The anatomy of a DQG certificate for 1,4-cyclohexadiene (C₆H₈), (4e, 4o)

The model geometry is D2h, with these bond lengths in Å: C1–C2, C4–C5 1.32; C1–C6, C2–C3, C3–C4, C5–C6 1.50; C1–H1, C2–H2, C4–H5, C5–H6 1.08; C3–H3, C3–H4, C6–H7, C6–H8 1.10. Angles: C4–C3–C2 113°, H3–C3–C2 110°, H2–C2–C3 116°. Dihedrals: C4–C3–C2–C1 0°, C6–C1–C2–C3 0°, H3–C3–C2–C1 about 123°, H2–C2–C3–C4 180°, H1–C1–C2–C3 180°. H is the Coulomb Hamiltonian of 4 electrons in the 4 natural orbitals of a ¹Ag CASSCF/6-31G solution, with 20 inner orbitals (6 ag, 1 b₂g, 3 b₃g, 5 b₁u, 4 b₂u, 1 b₃u) kept full. This finite model is defined by its integrals in double precision, and its lower bounds say nothing about the continuum.

Orbitals (D2h labels; main atomic weights):
1 (b₃u): π(C1–C2, C4–C5); C1/C2/C4/C5 2p 95%
2 (b₁g): π(C1–C2, C4–C5); C1/C2/C4/C5 2p 100%
3 (au): π*(C1–C2, C4–C5); C1/C2/C4/C5 2p 100%
4 (b₂g): π*(C1–C2, C4–C5); C1/C2/C4/C5 2p 94%

The determinant Φ with occupations |2200⟩ lies at −231.7427 hartree. E is H's lowest singlet eigenvalue, in millihartree (mEh) from there, and −E will be called the correlation energy. Which spin and symmetry blocks of the D, Q and G conditions carry the lower bound, and which squares hold its slack?

Energy bounds are rounded outwards (lower ones down, upper ones up). The gaps and percentages that follow come from the printed numbers, except the channels' shares in Φ and Ψ, which are rounded to add up to 100%.

⟨H⟩ is linear in the one- and two-electron density matrices (the moments), so its minimum under conditions that every state obeys is a lower bound, here certified in interval arithmetic. The minimizing moments are called the optimum. With annihilators a, occupations n = a†a and their total N, ⟨B†B⟩ ≥ 0 for any linear combination B of monomials aa (D), a†a† (Q) or a†a (G). For aaa (T1) or a†aa (T2), the three-electron terms cancel in ⟨B†B + BB†⟩ ≥ 0. T2′ is ⟨B†B + CC†⟩ ≥ 0, where C is of type a†aa and B adds single annihilators to it. The moments are spin-invariant, and obey the sum rules ⟨X(N − 4)⟩ = ⟨XS_z⟩ = 0 for X = 1 or a†a. So the 4 electrons form 3 singlet and 3 triplet pairs, as do the 4 holes. The singlet operators are P(p,q) = (a_p↑a_q↓ + a_q↑a_p↓)/√2, P(p,p) = a_p↑a_p↓ and C(p,q) = (a†_p↑a_q↑ + a†_p↓a_q↓)/√2, and the triplets are represented by R(p,q) = a_p↑a_q↑ and M(p,q) = a†_p↑a_q↓. Each condition thus splits into a singlet and a triplet channel, which are matrices with a row for each operator.

Full CI (8 ¹Ag functions) gives a state Ψ with the leading weights |2200⟩ 0.916, |1111⟩ 0.041, |2020⟩ 0.013, |0220⟩ 0.0098, |0202⟩ 0.0096, |2002⟩ 0.0089 and occupations 1.917, 1.912, 0.090, 0.081. Ψ proves E ≤ −59.1350 and is numerically exact, so a lower bound's gap to that is its own slack. DQG gives E ≥ −59.1903 in 0.08 s, a gap of 0.0553 mEh, or 0.094% of the correlation energy.

The multipliers found write H − L = Σ w B†B, with L the bound and w ≥ 0 in mEh, up to the sum rules and the spin average. So in Φ the squares add up to −L = 59.1903 mEh. These are the largest, with the leading terms of each normalized B (all such details are uncertified).
block | terms of B that annihilate Φ | its other terms | w | ⟨B†B⟩ in Φ | product
G singlet B₁u | 0.70 C(2,3) + 0.68 C(1,4) | 0.16 C(3,2) + 0.15 C(4,1) | 497 | 0.050 | 24.9
G singlet B₃g | 0.72 C(2,4) + 0.67 C(1,3) | 0.14 C(3,1) + 0.13 C(4,2) | 449 | 0.036 | 16.2
G triplet B₁u | 0.69 M(1,4) + 0.69 M(2,3) | −0.15 M(3,2) − 0.14 M(4,1) | 191 | 0.044 | 8.40
G triplet B₃g | 0.71 M(2,4) + 0.67 M(1,3) | −0.15 M(3,1) − 0.14 M(4,2) | 193 | 0.042 | 8.11
That is about all of the sum.

In Ψ they add up to the gap, and the bound would be exact if every B annihilated Ψ. These are the largest there.
block | terms of B that annihilate Φ | its other terms | w | ⟨B†B⟩ in Ψ | product
G singlet B₁u | 0.70 C(2,3) + 0.68 C(1,4) | 0.16 C(3,2) + 0.15 C(4,1) | 497 | 0.000052 | 0.0258
G singlet B₃g | 0.72 C(2,4) + 0.67 C(1,3) | 0.14 C(3,1) + 0.13 C(4,2) | 449 | 0.000049 | 0.0220
G singlet B₁u | 0.71 C(1,4) − 0.70 C(2,3) | none above 0.01 | 1.45 | 0.0018 | 0.00261
Q singlet Ag | 0.99 P†(2,2) + … | 0.11 P†(3,3) + 0.09 P†(4,4) | 1.34 | 0.0011 | 0.00147
That is 94% of the sum.

Each channel's share of those two sums, over all its squares before rounding, and the bound without it:
channel | rows | in Φ | in Ψ | E ≥ without it | factor on the gap
D singlet | 10 | 3% | < 1% | −59.2047 | ×1.26
D triplet | 6 | < 1% | < 1% | −59.1903 | ×1.00
Q singlet | 10 | < 1% | 3% | −59.1970 | ×1.12
Q triplet | 6 | < 1% | < 1% | −59.1903 | ×1.00
G singlet | 16 | 69% | 92% | −80.2 | ×381
G triplet | 16 | 28% | 5% | −59.2511 | ×2.10

Without the G singlet, the optimum violates G, for example on orbitals 1, 2 [π(C1–C2, C4–C5)] and 3, 4 [π*(C1–C2, C4–C5)]. Take B₁ = a†₃↑a₂↑, B₂ = a†₁↑a₄↑ and B₃ = a†₁↓a₄↓.
rounded mean of | Ψ | optimum
B₁†B₁ = n₂↑(1−n₃↑) = n₂↑ − n₂↑n₃↑ | 0.937 | 0.944
B₂†B₂ = (1−n₁↑)n₄↑ = n₄↑ − n₁↑n₄↑ | 0.022 | 0.056
B₃†B₃ = (1−n₁↓)n₄↓ = n₄↓ − n₁↓n₄↓ | 0.022 | 0.056
B₁†B₂ = a†₂↑a₃↑a†₁↑a₄↑ = −a†₁↑a†₂↑a₄↑a₃↑ | −0.007 | −0.231
B₁†B₃ = a†₂↑a₃↑a†₁↓a₄↓ = −a†₁↓a†₂↑a₄↓a₃↑ | −0.105 | −0.231
B₂†B₃ = a†₄↑a₁↑a†₁↓a₄↓ = −a†₁↓a†₄↑a₄↓a₁↑ | 0.002 | 0.000
For B = B₁ + 2B₂ + 2B₃, the last column gives ⟨B†B⟩ = 0.944 + 4×0.056 + 4×0.056 − 4×0.231 − 4×0.231 + 8×0.000 = −0.456, against 0.681 in Ψ.

Without the G triplet, the optimum violates G, for example on orbitals 1, 2 [π(C1–C2, C4–C5)] and 3, 4 [π*(C1–C2, C4–C5)]. Take B₁ = a†₄↑a₂↓, B₂ = a†₃↑a₁↓ and B₃ = a†₂↑a₄↓.
rounded mean of | Ψ | optimum
B₁†B₁ = n₂↓(1−n₄↑) = n₂↓ − n₂↓n₄↑ | 0.9369 | 0.9262
B₂†B₂ = n₁↓(1−n₃↑) = n₁↓ − n₁↓n₃↑ | 0.9360 | 0.9262
B₃†B₃ = (1−n₂↑)n₄↓ = n₄↓ − n₂↑n₄↓ | 0.0216 | 0.0120
B₁†B₂ = a†₂↓a₄↑a†₃↑a₁↓ = −a†₂↓a†₃↑a₄↑a₁↓ | 0.0202 | 0.0069
B₁†B₃ = a†₂↓a₄↑a†₂↑a₄↓ = −a†₂↑a†₂↓a₄↓a₄↑ | 0.0943 | 0.0637
B₂†B₃ = a†₁↓a₃↑a†₂↑a₄↓ = a†₁↓a†₂↑a₄↓a₃↑ | 0.1046 | 0.0948
For B = B₁ + B₂ − 11B₃, the last column gives ⟨B†B⟩ = 0.9262 + 0.9262 + 121×0.0120 + 2×0.0069 − 22×0.0637 − 22×0.0948 = −0.1688, against 0.1511 in Ψ.

Without the D singlet, the optimum violates D, for example on orbitals 1, 2 [π(C1–C2, C4–C5)] and 4 [π*(C1–C2, C4–C5)]. Take B₁ = a₁↓a₁↑, B₂ = a₂↓a₂↑ and B₃ = a₄↓a₄↑.
rounded mean of | Ψ | optimum
B₁†B₁ = n₁↑n₁↓ | 0.938 | 0.938
B₂†B₂ = n₂↑n₂↓ | 0.936 | 0.935
B₃†B₃ = n₄↑n₄↓ | 0.020 | 0.009
B₁†B₂ = a†₁↑a†₁↓a₂↓a₂↑ | 0.020 | 0.022
B₁†B₃ = a†₁↑a†₁↓a₄↓a₄↑ | −0.099 | −0.101
B₂†B₃ = a†₂↑a†₂↓a₄↓a₄↑ | −0.094 | −0.093
For B = B₁ + B₂ + 7B₃, the last column gives ⟨B†B⟩ = 0.938 + 0.935 + 49×0.009 + 2×0.022 − 14×0.101 − 14×0.093 = −0.358, against 0.192 in Ψ.

Without the Q singlet, the optimum violates Q, for example on orbitals 1 [π(C1–C2, C4–C5)] and 3, 4 [π*(C1–C2, C4–C5)]. Take B₁ = a†₄↑a†₄↓, B₂ = a†₃↑a†₃↓ and B₃ = a†₁↑a†₁↓.
rounded mean of | Ψ | optimum
B₁†B₁ = (1−n₄↑)(1−n₄↓) = 1 − n₄↑ − n₄↓ + n₄↑n₄↓ | 0.939 | 0.938
B₂†B₂ = (1−n₃↑)(1−n₃↓) = 1 − n₃↑ − n₃↓ + n₃↑n₃↓ | 0.935 | 0.934
B₃†B₃ = (1−n₁↑)(1−n₁↓) = 1 − n₁↑ − n₁↓ + n₁↑n₁↓ | 0.021 | 0.008
B₁†B₂ = a₄↓a₄↑a†₃↑a†₃↓ = a†₃↑a†₃↓a₄↓a₄↑ | 0.020 | 0.021
B₁†B₃ = a₄↓a₄↑a†₁↑a†₁↓ = a†₁↑a†₁↓a₄↓a₄↑ | −0.099 | −0.099
B₂†B₃ = a₃↓a₃↑a†₁↑a†₁↓ = a†₁↑a†₁↓a₃↓a₃↑ | −0.099 | −0.096
For B = B₁ + B₂ + 7B₃, the last column gives ⟨B†B⟩ = 0.938 + 0.934 + 49×0.008 + 2×0.021 − 14×0.099 − 14×0.096 = −0.424, against 0.171 in Ψ.

Dropping a single symmetry block of G gives these lower bounds, and factors on the gap.
symmetry | rows | singlet | triplet
Ag | 4 | −59.1903 (×1.00) | −59.1903 (×1.00)
B₃g | 4 | −62.30 (×57.2) | −59.2357 (×1.82)
B₁u | 4 | −80.2 (×381) | −59.2310 (×1.74)
B₂u | 4 | −60.011 (×15.8) | −59.1904 (×1.00)

Adding three-index channels to DQG, one at a time:
added | rows | E ≥ | gap closed | seconds
T1 doublet | 20 | −59.1404 | 90% | 0.1
T1 quartet | 4 | −59.1903 | 0% | 0.09
T2′ doublet | 68 | −59.1359 | 98% | 0.1
T2′ quartet | 24 | −59.1404 | 90% | 0.1
all four | 116 | −59.1359 | 98% | 0.2